Sturm sequences for a spin-1 condensate of 16 atoms

Three boson modes hold 16 atoms with n₊ = n₋, and H = Un₀n₊ + δn₊ + g(a₊†a₋†a₀² + h.c.). Enclose the two lowest levels E₀ and E₁ for
  (a) U = −2, δ = −3, g = 1
  (b) U = 2, δ = 8, g = 1
  (c) U = −1, δ = 1, g = 1
  (d) U = 1, δ = −3, g = 3

Bounds are rounded outwards (lower ones down, upper ones up), and square roots are rounded up. Percentages come from the rounded numbers as printed, and are rounded up.

(a) In the states with n₊ = k, for k = 0 to 8, H is tridiagonal, and the squared element from k to k + 1 is cₖ = g²(k + 1)²(16 − 2k)(15 − 2k). The diagonal is d = (0, −31, −54, −69, −76, −75, −66, −49, −24), and c = (240, 728, 1188, 1440, 1400, 1080, 588, 128). With √c ≤ (15.5, 27, 34.5, 38, 37.5, 32.9, 24.3, 11.4), Gershgorin gives E₀ ≥ −151.5. Gaussian elimination writes H − E as a sum of squares, weighted by the pivots q₀ = d₀ − E and qₖ₊₁ = dₖ₊₁ − E − cₖ/qₖ. By Sylvester's law of inertia, as many are negative as there are levels below E. They are exact fractions, shown rounded:
E | pivots (rounded) | levels below E
−137 | 137.00, 104.25, 76.02, 52.37, 33.50, 20.21, 17.57, 54.54, 110.65 | 0
−136 | 136.00, 103.24, 74.95, 51.15, 31.85, 17.04, 6.62, −1.84, 181.71 | 1
−106 | 106.00, 72.74, 41.99, 8.71, −135.36, 41.34, 13.88, 14.63, 73.25 | 1
−105 | 105.00, 71.71, 40.85, 6.92, −179.18, 37.81, 10.44, −0.33, 469.50 | 2
So −137 < E₀ < −136 and −106 < E₁ < −105. E₁ − E₀ is 31 to within 3.3%.

(b) The diagonal is d = (0, 36, 64, 84, 96, 100, 96, 84, 64), and c = (240, 728, 1188, 1440, 1400, 1080, 588, 128). With √c ≤ (15.5, 27, 34.5, 38, 37.5, 32.9, 24.3, 11.4), Gershgorin gives E₀ ≥ −15.5.
E | pivots (rounded) | levels below E
−7.8 | 7.80, 13.03, 15.93, 17.23, 20.25, 38.65, 75.86, 84.05, 70.28 | 0
−7.7 | 7.70, 12.53, 13.60, 4.38, −225.20, 113.92, 94.22, 85.46, 70.20 | 1
16 | −16.00, 35.00, 27.20, 24.32, 20.80, 16.69, 15.28, 29.51, 43.66 | 1
16.1 | −16.10, 34.81, 26.98, 23.87, 19.59, 12.42, −7.07, 151.09, 47.05 | 2
So −7.8 < E₀ < −7.7 and 16 < E₁ < 16.1. E₁ − E₀ is 23.8 to within 0.5%.

(c) The diagonal is d = (0, −13, −22, −27, −28, −25, −18, −7, 8), and c = (240, 728, 1188, 1440, 1400, 1080, 588, 128). With √c ≤ (15.5, 27, 34.5, 38, 37.5, 32.9, 24.3, 11.4), Gershgorin gives E₀ ≥ −103.5.
E | pivots (rounded) | levels below E
−91 | 91.00, 75.36, 59.34, 43.98, 30.26, 19.73, 18.26, 51.80, 96.53 | 0
−90 | 90.00, 74.33, 58.21, 42.59, 28.19, 15.34, 1.57, −290.37, 98.44 | 1
−64 | 64.00, 47.25, 26.59, −7.67, 223.64, 32.74, 13.01, 11.81, 61.17 | 1
−63 | 63.00, 46.19, 25.24, −11.07, 165.09, 29.52, 8.41, −13.88, 80.22 | 2
So −91 < E₀ < −90 and −64 < E₁ < −63. E₁ − E₀ is 27 to within 3.8%.

(d) The diagonal is d = (0, 11, 18, 21, 20, 15, 6, −7, −24), and c = (2160, 6552, 10692, 12960, 12600, 9720, 5292, 1152). With √c ≤ (46.5, 81, 103.5, 113.9, 112.3, 98.6, 72.8, 34), Gershgorin gives E₀ ≥ −206.2.
E | pivots (rounded) | levels below E
−178 | 178.00, 176.87, 158.95, 131.74, 99.62, 66.52, 37.88, 31.30, 117.19 | 0
−177 | 177.00, 175.80, 157.73, 130.21, 97.47, 62.73, 28.05, −18.65, 214.76 | 1
−119 | 119.00, 111.85, 78.42, 3.66, −3403.17, 137.70, 54.41, 14.74, 16.87 | 1
−118 | 118.00, 110.69, 76.81, −0.20, 64905.46, 132.81, 50.81, 6.85, −74.22 | 2
So −178 < E₀ < −177 and −119 < E₁ < −118. E₁ − E₀ is 59 to within 1.7%.